The transverse-field Ising model on a 9-site fragment of the face-centred cubic lattice, at Γ = 1

With Pauli matrices on 9 sites, H = C − Γ Σ Xᵢ and C = Σ J ZᵢZⱼ over 14 bonds:
J = −1 on 1–2, 1–3, 2–4, 3–4, 3–5, 3–7, 4–5, 4–9, 5–6, 5–7, 5–8, 5–9, 6–8, 7–9
Bound the lowest energy E₀.

Bounds are rounded outwards (lower ones down, upper ones up), and the values g(b) are rounded down before they are summed. Errors come from the printed bounds.

C is least, −14, in 2 configurations, such as all up. So −14 − 9×1 = −23 ≤ E₀ ≤ −14. Give each site half of its bonds' energy, of size at most ½Σ|J|. Xᵢ anticommutes with that, so E₀ ≥ −4×√(1² + 1²) − 2×√(1² + 1.5²) − 2×√(1² + 2²) − √(1² + 3²) ≥ −16.897.

No off-diagonal element is positive, so E₀ ≥ min Hψ/ψ over configurations, for any ψ > 0 (Barta). Take ψ = r^(C/2) with r = 0.684. If flipping site i raises C by 2bᵢ, then Hψ/ψ = Σ g(bᵢ) with g(b) = −b/2 − 0.684ᵇ, which is at least −3.103 at b = 6, −2.219 at 4, −1.821 at 3, −1.468 at 2, −1.184 at 1, −1 at 0, −0.962 at −1, −1.138 at −2, −1.625 at −3, −2.569 at −4, −6.765 at −6. The worst configuration at each value of C:
C | configurations | down spins of the worst | Hψ/ψ
−14 | 2 | {} | g(6) + 2g(4) + 2g(3) + 4g(2) ≥ −17.055
−10 | 12 | {1} | g(6) + g(4) + 2g(3) + 3g(2) + g(0) + g(−2) ≥ −15.506
−8 | 4 | {7} | 2g(4) + 5g(2) + g(1) + g(−3) ≥ −14.587
−6 | 36 | {3} | g(4) + g(3) + 4g(2) + g(1) + g(0) + g(−4) ≥ −14.665
−4 | 40 | {1,7} | 2g(4) + 2g(2) + g(1) + 2g(0) + g(−2) + g(−3) ≥ −13.321
−2 | 88 | {5} | 4g(2) + 2g(1) + 2g(0) + g(−6) ≥ −17.005
0 | 112 | {4,7} | 4g(2) + 2g(0) + g(−1) + g(−3) + g(−4) ≥ −13.028
2 | 106 | {1,5} | g(2) + 2g(1) + 4g(0) + g(−2) + g(−6) ≥ −15.739
4 | 88 | {1,4,7} | 3g(2) + g(−1) + 3g(−2) + g(−3) + g(−4) ≥ −12.974
6 | 12 | {2,3,5} | g(1) + 2g(0) + g(−1) + 4g(−2) + g(−4) ≥ −11.267
8 | 12 | {1,4,5,7} | 2g(0) + g(−1) + 4g(−2) + g(−3) + g(−4) ≥ −11.708
So Barta's bound is E₀ ≥ −17.055.

The eigenvector certifies −15.67617 ≤ E₀ ≤ −15.67616. It has mean X ≈ 0.37, and weight ≈ 0.70 on the 2 minima of C. Optimized Barta and Rayleigh bounds, with sizes counted after symmetry, and errors from that upper end relative to the 1.67616 that it gains below −14:
  log ψ ∝ C (1 parameter): −17.046 (82%) and −15.360 (19%)
  a weight per bond (9 parameters): −16.324 (39%) and −15.466 (13%)
  + ZᵢZⱼ at distance 2 (15 parameters): −15.869 (12%) and −15.603 (4.4%)
  + all ZᵢZⱼ (17 parameters): −15.831 (9.2%) and −15.614 (3.7%)
  + any function of each bᵢ (24 parameters, 0.1 s): −15.726 (3.0%) and −15.6698 (0.38%)
Minimizing ⟨H⟩ subject only to ⟨O†O⟩ ≥ 0 needs no enumeration. It gives −15.905 (14%; 56 moments) with O spanned by 1 and single Paulis, −15.905 (14%; 125 moments) with bond ZZ too and −15.688 (0.71%; 684 moments, 0.6 s) with all bond strings.

The two simple lower bounds at other fields, each retuned:
Γ | anticommutation ≥ | r | Barta ≥ | E₀ ≤
0.25 | −14.21 | 0.53 | −14.41 | −14.10
3 | −30.82 | 0.8398 | −30.06 | −28.53
10 | −91.26 | 0.9498 | −90.84 | −90.37